Delsarte–Yudin bounds for 49 axes on ℝP² with the long-range repulsion −r

N = 49 undirected axes in ℝ³ act as classical particles. Two at an angle θ have the distance r = sin θ. The energy E sums −r over all 1176 pairs, and E₀ is its minimum.

Bounds are rounded outwards (lower ones down, upper ones up). Gaps come from the printed bounds, and shares of the gap are rounded so that they add up.

With t = cos²θ, a pair has f(t) = −(1 − t)^(1/2). The zonal polynomials of ℝP² are P₁ = (3t − 1)/2, P₂ = (35t² − 30t + 3)/8, P₃ = (231t³ − 315t² + 105t − 5)/16, P₄ = (6435t⁴ − 12012t³ + 6930t² − 1260t + 35)/128, P₅ = (46189t⁵ − 109395t⁴ + 90090t³ − 30030t² + 3465t − 63)/256, … By the addition theorem, each structure factor S_k = 1 + (2/49) Σ_pairs P_k(t) is a sum of squares. For h = Σ c_k P_k,
E = 1200.5 c₀ − 24.5 h(1) + Σ_pairs (f − h) + 24.5 Σ_(k≥1) c_k S_k,
so E₀ ≥ 1200.5 c₀ − 24.5 h(1) if h ≤ f and c₁, c₂, … ≥ 0.

Where should h touch f? The uniform moments are ⟨t^j⟩ = 1/3, 1/5, 1/7, 1/9, 1/11, 1/13, 1/15, 1/17, 1/19, … If S₁ to S_m vanished, a particle's 48 partners would have Σ t^j = 49⟨t^j⟩ − 1 = 46/3, 44/5, 6, 40/9, 38/11, 36/13, 34/15, 32/17, 30/19, … up to j = m. Rule m, the Gauss or Radau quadrature for these sums, puts w partners at each root t of a polynomial. As f's derivatives are nonnegative, its Hermite interpolant there is an h ≤ f. Each has c_k ≥ 0, and proves E₀ ≥ 24.5 Σ w f. The last column is the rule's own 1 + Σ w P_(m+1)(t), which no real configuration can make negative. All entries are calculated from the unrounded t and w.
m | polynomial | t (w) | f(t) | lower bound | S_(m+1)
1 | 72t − 23 | 0.319 (48) | −0.8250 | −970.2 | −17
2 | t(115t − 66) | 0 (21.28), 0.574 (26.72) | −1.000, −0.6528 | −948.71 | −14
3 | 1505t² − 1230t + 117 | 0.110 (31.17), 0.707 (16.83) | −0.9435, −0.5409 | −943.49 | −11
4 | t(351t² − 370t + 75) | 0 (13.54), 0.274 (22.82), 0.780 (11.64) | −1.000, −0.8521, −0.4687 | −941.801 | −9.3
5 | 561t³ − 720t² + 225t − 10 | 0.053 (22.14), 0.409 (17.16), 0.822 (8.7) | −0.9731, −0.7690, −0.4222 | −941.187 | −7.4
6 | t(858t³ − 1287t² + 540t − 55) | 0 (9.77), 0.150 (17.9), 0.505 (13.32), 0.845 (7.01) | −1.000, −0.9218, −0.7037, −0.3939 | −940.9646 | −5.2
7 | 19305t⁴ − 32604t³ + 16830t² − 2700t + 65 | 0.029 (16.53), 0.240 (14.5), 0.564 (10.82), 0.856 (6.16) | −0.9854, −0.8716, −0.6605, −0.3798 | −940.8962 | −2.0
8 | t(158015t⁴ − 283140t³ + 162162t² − 32340t + 1575) | 0 (6.47), 0.071 (13.18), 0.282 (12.46), 0.581 (9.92), 0.858 (5.97) | −1.000, −0.9639, −0.8474, −0.6473, −0.3768 | −940.8866 | 4.6
At m = 9, 92378t⁵ − 109395t⁴ + 30030t² − 6930t + 189 has a root outside (0, 1). Rule 8 has S₁₀ = 7.2, S₁₁ = −6.3, S₁₂ = 2.4, S₁₃ = −0.46, S₁₄ = 1.0.

For an explicit h of degree 4, round the nodes to 0, 0.3, 0.3, 0.8, 0.8 (doubled where h is tangent). Calculated unrounded and shown to 6 decimals, f's divided differences are
order 0: −1, −0.83666, −0.83666, −0.447214, −0.447214
order 1: 0.544467, 0.597614, 0.778893, 1.118034
order 2: 0.177159, 0.362557, 0.678282
order 3: 0.231748, 0.63145
order 4: 0.499628
h = −1 + 0.544467t + 0.177159t(t − 0.3) + 0.231748t(t − 0.3)² + 0.499628t(t − 0.3)²(t − 0.8)
= −1 + 0.476203t + 0.322899t² − 0.467732t³ + 0.499628t⁴
= −0.787991 + 0.481123 P₁ + 0.095726 P₂ + 0.032201 P₃ + 0.009938 P₄.
Here f − h = t(t − 0.3)²(t − 0.8)² f⁽⁵⁾(ξ)/120 ≥ 0, h(1) = −0.169 and E₀ ≥ −941.85.

Rule 8 violates S₁₁ ≥ 0. Linear programs go further, with h ≤ f proved in interval arithmetic.
degree | k > 8 held at S_k ≈ 0 | nearest shells t (w) with w ≥ 0.01, uncertified | lower bound | next S_k ≤ −0.002 (k ≤ 26) | seconds
11 | 11 | 0.303 (10.78), 0.585 (9.63), 0.858 (5.94) | −940.8855 | S₁₂ = −5.1 | 0.06
12 | 11, 12 | 0.368 (6.14), 0.593 (8.96), 0.859 (5.89) | −940.8844 | S₁₃ = −4.0 | 0.06
13 | 11, 12, 13 | 0.458 (4.65), 0.607 (7.45), 0.859 (5.84) | −940.8833 | S₁₄ = −2.8 | 0.06
14 | 11, 12, 13, 14 | 0.511 (5.83), 0.625 (5.37), 0.86 (5.8) | −940.8827 | S₁₅ = −1.0 | 0.07
26 | 11, 12, 13, 14, 15, 18, 21, 22, 23 | 0.525 (6.33), 0.632 (4.57), 0.86 (5.79) | −940.88253 | – | 0.1

The best of 1000 numerical descents has, numerically, the point group D3d, 12 kinds of site and the Delaunay coordinations 5 (×6), 6 (×43), with t from 3×10⁻⁷ to 0.879. Its verified energy gives −940.88253 ≤ E₀ ≤ −940.87254. Random positions average −923.63, so the correlation energy (the amount that the upper bound saves) is 17.24. Relative to the correlation energy, the gap is 170% at degree 1, 45% at 2, 15% at 3, 5.4% at 4, 1.8% at 5, 0.53% at 6, 0.14% at 7, 0.082% at 8, 0.075% at 11, 0.069% at 12, 0.062% at 13, 0.059% at 14 and 0.058% at 26.

Of the remaining gap of 0.00999, Σ (f − h) supplies 30.5% (all shares are uncertified, and from unrounded values). Here the trial's pairs are assigned to the relaxed optimum's nearest shell in t, for the first 7 of 9:
r | partners, relaxed | partners, trial | share of gap
0.375 | 5.79 | 5.88 | 29.0%
0.606 | 4.57 | 4.9 | 1.3%
0.689 | 6.33 | 6.24 | 0.2%
0.832 | 4.45 | 3.06 | under 0.1%
0.857 | 4.25 | 6.61 | under 0.1%
0.905 | 5.99 | 4.53 | under 0.1%
0.965 | 4.20 | 3.67 | under 0.1%
The S_k supply 69.5%, with 14.4% from those that the next table leaves out. Forbidding P_k at degree 26 adds the last column to the relative gap. A 0 means zero within the solvers' tolerance.
k | c_k | relaxed S_k | trial S_k | share of gap | loss
1 | 0.487 | 0 | 1.9×10⁻¹⁰ | under 0.1% | 1100%
2 | 0.104 | 0 | 2.7×10⁻⁵ | 0.7% | 137%
5 | 0.00889 | 0 | 0.0028 | 6.1% | 4.2%
6 | 0.00379 | 0 | 0.0028 | 2.6% | 1.4%
7 | 0.00133 | 0 | 0.085 | 27.7% | 0.41%
8 | 0.000298 | 0 | 0.18 | 13.2% | 0.039%
9 | 0 | 6.2 | 6.0 | 0% | 0
10 | 0 | 1.7 | 1.0 | 0% | 0
11 | 5.83×10⁻⁵ | 0 | 0.34 | 4.8% | 0.014%

No slack term can exceed the gap, so a ground state has every r ≥ 0.2 (by interval bounds on the last f − h; the trial's least is 0.347) and S₁ ≤ 0.00999/(24.5c₁) ≤ 0.00084.